Weighted cluster bounds for the infinite-U Hubbard model on the honeycomb lattice at n = 2/3

Spin-½ electrons move on an infinite two-dimensional lattice with sites A and B in each cell, and the operators c are projected so that no site is doubly occupied. Each cell's bonds, with the far end's cell offset in brackets, are A–B, B–A(1,0), B–A(0,1). Each site has three bonds.

  H = −Σ_bonds t T_ij,

with T_ij = Σ_σ (c†_iσ c_jσ + h.c.) and n_i = n_i↑ + n_i↓. Here t = 1. There are n = 2/3 electrons per site, or 4/3 per cell, and e is the ground-state energy per site. How well do clusters of 2 to 10 sites bound e from below?

Bounds are rounded outwards (lower ones down, upper ones up), and a tiny safety margin can shift even round values. Unless stated otherwise, gaps and percentages come from the printed numbers.

Single bonds. First write H as a sum of two-site operators h.
  3 per cell: h = −T_12. With N = 0 to 2 electrons the lowest levels are 0, −1 and 0.
A bond holds N = 4/3 on average, and the cheapest mixture has N = 1 and 2, with weights 2/3 and 1/3, so e ≥ 3/2 × [2/3 × (−1) + 1/3 × (0)] = −1.0000.

Upper bounds come from trial states. Uncorrelated sites, filled at random, have energy 0. A Fermi sea with one fixed spin direction on each site (a net spin of 0.33 per site) gives e ≤ −0.6536. Separate strips holding 11/12 of the bonds, in matrix-product states of bond dimension 120, give e ≤ −0.6549. A gap is the distance from a lower bound to −0.6549, relative to the energy 0.6549 gained over the uncorrelated sites.

Anderson's clusters. Averaging a ground state over the lattice's symmetries keeps its energy and gives equivalent terms equal means. All sites are equivalent. So if a cluster operator h has the same total coefficient, for each type of term, as one cell of H − μ Σ n_i, then 2e − (4/3)μ = ⟨h⟩, which is at least the lowest level λ of h over all sectors of particle number and Sᶻ. Each bound has its own best μ, and a cluster's means refer to a mixture of the lowest states of h with the right density. The table gives the lower bound on e when each total is shared equally, and when the shares are optimized. Sites are named by position, so B10 is site B of cell (1,0).
row | sites | shape | bonds | largest sector | equal weights | optimized | gap | seconds
(a) | A00 B00 A01 | path | 2 | 6 | −1.0607 | −1.0001 | 53% | <0.1
(b) | A00 B00 A01 A10 | star | 3 | 12 | −0.9107 | −0.8589 | 31% | <0.1
(c) | A01 B01 A10 B10 A11 | path | 4 | 30 | −0.8996 | −0.8661 | 32% | <0.1
(d) | A00 B00 A01 B01 A10 | tree | 4 | 30 | −0.8941 | −0.8398 | 28% | 0.1
(e) | B00 A01 B01 A10 B10 A11 | 6-ring | 6 | 90 | −0.8661 | −0.8661 | 32% | <0.1
(f) | A01 B01 A02 B10 A11 B11 | tree | 5 | 90 | −0.9137 | −0.8292 | 27% | 0.1
(g) | A00 B00 A01 B01 A10 B10 A11 | 6-ring, one dangling site | 7 | 210 | −0.8399 | −0.8139 | 24% | 0.3
(h) | A01 B01 A02 B02 B10 A11 B11 | tree | 6 | 210 | −0.8734 | −0.8073 | 23% | 0.4
(i) | A01 B01 A02 B02 B10 A11 B11 A12 | 6-ring, two dangling sites | 8 | 560 | −0.8344 | −0.7936 | 21% | 0.7
(j) | A01 B01 A02 A10 B10 A11 B11 A20 | tree | 7 | 560 | −0.8686 | −0.7908 | 21% | 0.6
(k) | A01 B01 A02 B02 B10 A11 B11 A12 A21 | 6-ring, three dangling sites | 9 | 1680 | −0.8405 | −0.7850 | 20% | 2
(l) | B00 A01 B01 A02 B02 A10 B10 A11 B11 A12 | two 6-rings | 11 | 4200 | −0.8038 | −0.7792 | 19% | 3
(m) | A01 B01 A02 B02 B10 A11 B11 A12 B12 A21 | 6-ring, four dangling sites | 10 | 4200 | −0.8210 | −0.7701 | 18% | 10
With equal weights (f), (h), (j) and (k) each lose to some smaller cluster. Optimized, (i) with 8 sites beats every equal-weight row. At equal size, optimized (f) beats (e), (h) beats (g), (j) beats (i) and (m) beats (l) despite having fewer bonds.

Number the sites as listed, from 1. Row (b) has bonds 12 23 24. Its optimized weights, at μ = 1.15, round to
  h = −3(T_12 + T_23 + T_24)/3 − 0.76(n_1 + n_3 + n_4)/3 − 1.54 n_2.
With 0, 1, 2, … electrons the lowest levels are about 0.00, −2.74, −3.251, −3.251, −2.30. The proved minimum gives e ≥ [−3.2511 + 1.15 × 4/3]/2 ≥ −0.8589.

Row (d) has bonds 12 23 25 34. Its optimized weights, at μ = 1.53, round to
  h = −1.4(T_12 + T_25)/2 − 1.1 T_23 − 0.5 T_34 − 0.58(n_1 + n_5)/2 − 1.36 n_2 − 0.83 n_3 − 0.29 n_4.
The levels are about 0.00, −2.55, −3.40, −3.719, −3.719, −3.06. The proved minimum gives e ≥ [−3.7195 + 1.53 × 4/3]/2 ≥ −0.8398.

Row (f) has bonds 12 23 25 45 56. Its optimized weights, at μ = 0.94, round to
  h = −1.89(T_12 + T_23 + T_45 + T_56)/4 − 1.11 T_25 − 0.08(n_1 + n_3 + n_4 + n_6)/4 − 1.8(n_2 + n_5)/2.
The levels are about 0.00, −2.21, −2.82, −2.910, −2.912, −2.65, −1.88. The proved minimum gives e ≥ [−2.9116 + 0.94 × 4/3]/2 ≥ −0.8292.

Row (k) has bonds 12 23 26 34 48 56 67 78 79. In its certificate, at μ = 1.15, h is the sum over rows of the coefficient times the average of the operators.
operators | equal share | mean at equal shares (uncertified) | optimized coefficient, rounded
T_ij, total −3:
  T_12, T_79 | 2/9 | 0.55 | −0.43
  T_23, T_78 | 2/9 | 0.56 | −0.65
  T_26, T_67 | 2/9 | 0.54 | −1.32
  T_34, T_48 | 2/9 | 0.62 | −0.25
  T_56 | 1/9 | 0.51 | −0.35
n_i, total −2.3:
  n_1, n_9 | 2/9 | 0.81 | −0.04
  n_2, n_7 | 2/9 | 0.56 | −1.02
  n_3, n_8 | 2/9 | 0.64 | −0.33
  n_4 | 1/9 | 0.59 | −0.09
  n_5 | 1/9 | 0.82 | −0.06
  n_6 | 1/9 | 0.58 | −0.76
The levels are about 0.00, −1.66, −2.44, −2.80, −3.01, −3.089, −3.103, −3.04, −2.84, −2.30. The proved minimum gives e ≥ [−3.1033 + 1.15 × 4/3]/2 ≥ −0.7850. Equal weights let ⟨n_5⟩ exceed ⟨n_2⟩ by 0.26, and the optimum brings both to about 0.67.

Reweighting (k) gains 0.0555, or 30% of its gap at equal weights. By the unrounded bounds of separate runs, reweighting only n_i gives 59% of that gain and only T_ij gives 11%.

Result: −0.7701 ≤ e ≤ −0.6549, a gap of 18%. The lower bound comes from row (m), by a separate certificate that is not shown.